Weighted clusters for the transverse-field Ising ferromagnet on a five-coordinated tetragonal net, J = (−1, −0.6, −0.2), h = 3.5

Spins 1/2 with Pauli matrices X, Y, Z sit on an infinite five-coordinated tetragonal net. Its 3D cell has four sites (A1 to A4), and A4(0,1,1) is A4 shifted by (0,1,1) cells. Each cell's ten bonds form three symmetry classes:
class 1, J₁ = −1: A1–A4, A1–A4(0,1,1), A2–A3(0,1,0), A2–A3(0,0,1) (making chains)
class 2, J₂ = −0.6: A1–A2, A1–A3(1,0,1), A2–A4(−1,1,0), A3–A4 (making chains)
class 3, J₃ = −0.2: A1–A4(0,0,1), A2–A3 (making dimers)
H = Σ J ZᵢZⱼ − h Σ Xᵢ counts each bond once, with h = 3.5. Bound the ground-state energy per site, e.

Bounds are rounded outwards (lower ones down, upper ones up). Gaps and percentages come from the printed numbers.

Let z₁, z₂, z₃ be the means of ⟨ZZ⟩ over each class and x that of ⟨X⟩ over the sites. Then e = −z₁ − 0.6 z₂ − 0.1 z₃ − 3.5 x. A site's X term anticommutes with its half of its bonds, of norm 1.7. Their squares add, so e ≥ −√(3.5² + 1.7²) ≥ −3.8911.

Any state bounds e from above. These repeat a unit along the given cell vectors, perhaps with commuting or disjoint gates on top, so that interval arithmetic can evaluate them on the infinite lattice.
optimized unit | repeated by | e ≤
four unentangled spins | (1,0,0) (0,1,0) (0,0,1) | −3.5 + 10⁻⁶
four spins with 10 commuting gates exp(−iθSᶻSᶻ), one a bond, in local axes | (1,0,0) (0,1,0) (0,0,1) | −3.5954
two 12-site clusters | (1,0,2) (1,0,−1) (0,2,0) | −3.5657
one 16-site cluster joined by four 4-site gates | (1,0,0) (1,−1,2) (1,−2,0) | −3.5885

For Anderson's cluster bound, spread one cell's total couplings, −4 for z₁, −2.4 for z₂, −0.4 for z₃ and −14 for x, over the matching terms in a cluster, to make an operator W. Averaged over its symmetry copies, ⟨W⟩ = 4e in the ground state, so e ≥ λ/4 for its lowest eigenvalue λ. The weights can be tuned, and other terms added with weights that cancel over equivalent places, since neither changes that average. These are five of 38 clusters tried with tuned weights, each the best trade-off of bound and simplicity in its size range, except IV, picked as a weaker contrast:
I, A1 with its five neighbours: A1, A4(0,0,1), A2, A3(1,0,1), A4, A4(0,1,1)
II, A1 with its five neighbours and two further sites: A1, A4(0,0,1), A2, A3(1,0,1), A4, A4(0,1,1), A2(1,−1,0), A3(0,1,1)
III, A1 with its five neighbours and four further sites: A1, A4(0,0,1), A2, A3(1,0,1), A4, A4(0,1,1), A3, A2(1,0,1), A2(1,−1,0), A3(0,1,1)
IV, a hexagon with four of its 18 neighbours: A1, A4, A1(0,0,−1), A4(0,1,0), A1(0,1,0), A4(0,1,1), A3, A2(0,1,0), A3(1,0,0), A2(1,0,1)
V, A1 with its five neighbours and six further sites: A1, A4(0,0,1), A2, A3(1,0,1), A4, A4(0,1,1), A3, A2(1,0,1), A2(1,−1,0), A3(0,1,1), A2(1,0,0), A3(0,1,0)

The table has certified lower bounds on e, with the number of free weights in brackets. The gap is from a row's best bound to the best trial state's energy, relative to that energy's magnitude, 3.5954.
cluster | sites | bonds by class | equal weights | tuned weights | added pair terms | added three-site terms | gap | seconds
I | 6 | 2+2+1 | −3.8076 | −3.6462 (3) | −3.6451 (6) | none free | 1.4% | 0.2
II | 8 | 2+4+1 | −3.8509 | −3.6398 (5) | −3.6330 (13) | −3.6330 (27) | 1.0% | 0.7
III | 10 | 2+6+3 | −3.9052 | −3.6348 (8) | −3.6252 (29) | −3.6252 (113) | 0.83% | 12
IV | 10 | 4+4+2 | −3.7507 | −3.6940 (2) | −3.6912 (5) | none free | 2.7% | 0.7
V | 12 | 4+6+3 | −3.7756 | −3.6316 (10) | −3.6215 (54) | not run | 0.73% | 16
On V, tuned weights close 80% of the gap from −3.7756 and added pair terms 5.6%. The 8 sites of II beat the 10 of IV by 0.0582.

Number the sites of I from 1 to 6. Each row's terms share its weight evenly.
for | terms | equal weight | mean in a ground state of that W | tuned weight
z₁ | 1–5, 1–6 | −4 | 0.443 | −4
z₂ | 1–3, 1–4 | −2.4 | 0.297 | −2.4
z₃ | 1–2 | −0.4 | 0.106 | −0.4
x | 1 | −7/3 | 0.762 | −10.5
x | 2 | −7/3 | 0.994 | 0
x | 3, 4 | −14/3 | 0.952 | −1.1
x | 5, 6 | −14/3 | 0.891 | −2.4
Equal weights let x be 0.762 on site 1 but 0.994 on the equivalent site 2. Tuning gives these two terms the weights −11 and 0, and both means become 0.939 in a mixture of the tuned W's lowest states. With these rounded weights, interval Cholesky factorization proves W ≥ −14.5845, so e ≥ −3.6462.

The best lower bound is the table's entry for V with added pair terms, whose certificate isn't printed. So −3.6215 ≤ e ≤ −3.5954, which is 0.0954 to 0.1215 below the unentangled state's −3.5. Quantum Monte Carlo on 1536 sites at temperature 1/10 gives an uncertified −3.6006 ± 0.0010, 80% of the way from the lower bound to the upper.
uncertified mean | optimum of cluster V | best trial state | difference × coefficient in e
z₁ | 0.1971 | 0.1346 | 0.0625
z₂ | 0.1284 | 0.0798 | 0.0292
z₃ | 0.0851 | 0.0264 | 0.0059
x | 0.9539 | 0.9744 | −0.0718
The last column adds up to 0.0258, which differs from cluster V's gap of 0.0261 owing to rounding.

Retuning cluster III, without added terms, at other values of h gives these bounds, beside its uncertified means:
h | e ≥ | z₁ | z₂ | z₃ | x
0.5 | −1.7369 | 0.98 | 0.98 | 0.98 | 0.15
1.5 | −2.0434 | 0.79 | 0.77 | 0.77 | 0.48
2.5 | −2.7254 | 0.39 | 0.32 | 0.28 | 0.85
4.5 | −4.5967 | 0.15 | 0.10 | 0.06 | 0.97
5.5 | −5.5755 | 0.12 | 0.08 | 0.04 | 0.98
7.5 | −7.5526 | 0.08 | 0.05 | 0.02 | 0.99
Used as a trial state at another h, the original ground state has energy e + (−x)(h − 3.5), which can't be below that row's bound. Since e ≤ −3.5954, h = 7.5 gives x ≤ (−7.5526 + 3.5954)/(−4) ≤ 0.990 and h = 2.5 gives x ≥ (−2.7254 + 3.5954)/1 ≥ 0.870.